A ring of 12 squares around 2/5 of a flux quantum

· · · A B
C D E F ·
G ○ ○ H ·
I J K L ·

A flux f = 2/5 threads the hole ○, and the lettered unit squares are field-free, with Neumann walls. Bound the lowest eigenvalue λ₁ of the continuum magnetic Laplacian.

Bounds, including those on the difference between two levels, are rounded outwards (lower ones down, upper ones up). Gaps and that difference come from the printed bounds.

For an upper bound, let ψ have constant modulus, and let its phase change only across the strips from the hole to the outside: D, E, G, H, J and K of length 1. They add like resistors, to Σ1/length = 6, so λ₁ ≤ (4π/5)²/(12×6) ≤ 0.0878.

From below, split ψ into its means on the squares and a remainder, which costs at least π². That gives 1/λ₁ ≤ 1/a + 1/π², where a is the lowest level of the squares' graph Laplacian, with the phase 4π/5 on IJ. Less 0.0491, that matrix has these Gaussian pivots:

square | neighbours | diagonal | pivot
A | B F | 1.9509 | 1.951
B | A | 0.9509 | 0.438
C | D G | 1.9509 | 1.951
D | C E | 1.9509 | 1.438
E | D F | 1.9509 | 1.256
F | A E H | 2.9509 | 1.042
G | C I | 1.9509 | 1.077
H | F L | 1.9509 | 0.923
I | G J | 1.9509 | 0.953
J | I K | 1.9509 | 0.902
K | J L | 1.9509 | 0.842
L | H K | 1.9509 | 0.0012

All 12 are positive, so a > 0.0491 and λ₁ ≥ 0.0488. On Crouzeix–Raviart triangles of diameter h:

h | edges | Liu's bound | linear Ritz | gap/Ritz | time
1 | 84 | 0.0545 | 0.0674 | 19% | 9 ms
1/2 | 312 | 0.0576 | 0.0628 | 8.3% | 20 ms
1/4 | 1200 | 0.0589 | 0.0611 | 3.6% | 30 ms
1/8 | 4704 | 0.05956 | 0.06037 | 1.3% | 0.1 s

Given Liu's bound on a higher level, Lehmann–Goerisch with quartic elements encloses two.

f | graph bound | given | λ₁ | λ₂ | strips' bound
1/10 | 0.00327 | λ₃ ≥ 0.469 | 0.004001 to 0.004002 | 0.2513 to 0.2514 | π²/1800 ≤ 0.00549
1/5 | 0.0129 | λ₃ ≥ 0.475 | 0.01586 to 0.01587 | 0.2210 to 0.2211 | π²/450 ≤ 0.0220
3/10 | 0.0286 | λ₃ ≥ 0.48 | 0.03507 to 0.03509 | 0.1823 to 0.1824 | π²/200 ≤ 0.0494
2/5 | 0.0488 | λ₃ ≥ 0.483 | 0.05995 to 0.05996 | 0.1434 to 0.1436 | 2π²/225 ≤ 0.0878
9/20 | 0.0589 | λ₃ ≥ 0.483 | 0.07229 to 0.07230 | 0.1274 to 0.1275 | 9π²/800 ≤ 0.112
1/2 | 0.0640 | λ₃ ≥ 0.484 | 0.07858 to 0.07859 | 0.1198 to 0.1199 | π²/72 ≤ 0.138

At f = 1/2 they avoid crossing by 0.0412 to 0.0414, and the lower quartic state has these probabilities, in percent and uncertified:

   ·    ·    · 18.4 20.5
 3.9  7.2 11.6 14.6    ·
 1.3    ○    ○ 10.7    ·
 0.1  0.7  3.7  7.3    ·